An image state outside a dielectric

The image charge is 0.5, and its plane lies β = 4 behind the wall, so v = 0.125/(z + 4). In atomic units H = −½ d²/dz² + V on the continuum z > 0, with a hard wall at 0 and V = −v. Enclose E, the third level.

Bounds are rounded outwards (lower ones down, upper ones up), and coefficients so as to lower each tangent and raise the parabola. Gaps and percentages come from the printed numbers.

Near 0, v ≈ 0.03125 − 0.007813z, and far out v ≈ 0.125/z − 0.5/z². Since V ≥ −0.125/z, the Coulomb level with two nodes, n = 3, gives E ≥ −0.125²/(2·3²) = −1/1152. V is convex in 1/z, so it lies above its tangent at z = 81, −0.00007 − 0.1136/z. Hence E ≥ −0.00007 − 0.1136²/(2·3²) ≥ −0.000787. V is concave in z², so it lies below the parabola −0.000764 + 0.000000004375z² that touches at z = 240. Its frequency is ω = √0.00000000875, so E ≤ −0.000764 + 5.5ω ≤ −0.000249.

Some values, each from the unrounded v:
z | z·v | V | tangent | parabola
4 | 0.0625 | −0.0156 | −0.0285 | −7.64e-4
10 | 0.0893 | −0.00893 | −0.0114 | −7.64e-4
30 | 0.110 | −0.00368 | −0.00386 | −7.60e-4
70 | 0.118 | −0.00169 | −0.00169 | −7.43e-4
100 | 0.120 | −0.00120 | −0.00121 | −7.20e-4
200 | 0.123 | −6.13e-4 | −6.38e-4 | −5.89e-4
300 | 0.123 | −4.11e-4 | −4.49e-4 | −3.70e-4
700 | 0.124 | −1.78e-4 | −2.32e-4 | 0.00138

Temple's E ≥ ⟨H⟩ − variance/(ρ − ⟨H⟩) needs a floor ρ under all but three levels. The tangent at z = 130, with n = 4, gives −0.0000279 − 0.1177²/(2·4²) ≥ −0.0004609. That is used as ρ.

Lehmann's and Ritz's bounds from z (1 + αz)exp(−αz), with a geometric sequence of α chosen afresh in each row. The moments (uncertified) are Ritz's, and the variance is that of the mixture with the highest Temple bound. Gaps are relative to the binding at the best upper bound.
functions | first α | ratio | ⟨z⟩ | ⟨v⟩ | variance | lower | upper | gap/binding | seconds, given the α
3 | 0.02 | 2 | 159 | 0.00106 | 1.3e-8 | −0.000720 | −0.000646 | 0.11 | 0.02
4 | 0.02 | 2 | 158 | 0.00107 | 8.1e-9 | −0.000691 | −0.000646 | 0.068 | 0.03
5 | 0.03 | 1.5 | 132 | 0.00127 | 2.8e-9 | −0.000671 | −0.000657 | 0.021 | 0.03
7 | 0.03 | 1.3 | 139 | 0.00121 | 6.1e-10 | −0.0006628 | −0.0006603 | 0.0038 | 0.04
10 | 0.03 | 1.3 | 138 | 0.00121 | 1.8e-11 | −0.000660412 | −0.000660358 | 8.2e-5 | 0.05
14 | 0.03 | 1.2 | 138 | 0.00121 | 2.5e-13 | −0.0006603791 | −0.0006603777 | 2.1e-6 | 0.07
19 | 0.008 | 1.3 | 138 | 0.00121 | 6.8e-16 | −0.0006603778433 | −0.0006603778398 | 5.3e-9 | 0.08

So −0.0006603778433 ≤ E ≤ −0.0006603778398. Half of the variance comes from z < 12 with three functions, and from z < 540 with 19. Relative to the binding energy, the earlier lower bounds fall short of the best upper one by 31% (Coulomb) and 19% (tangent). The state is bound by about 18.0 meV, 7.3 nm above the wall on average.

Varying β:
β | tangent | parabola | lower | upper
1.4 | −0.000838 | −0.000255 | −0.00075808 | −0.00075803
2.8 | −0.000808 | −0.000251 | −0.00069809 | −0.00069807
4 | −0.000787 | −0.000249 | −0.00066038 | −0.00066037
5.6 | −0.000759 | −0.000245 | −0.00062085 | −0.00062083
11.2 | −0.000681 | −0.000236 | −0.00052939 | −0.00052938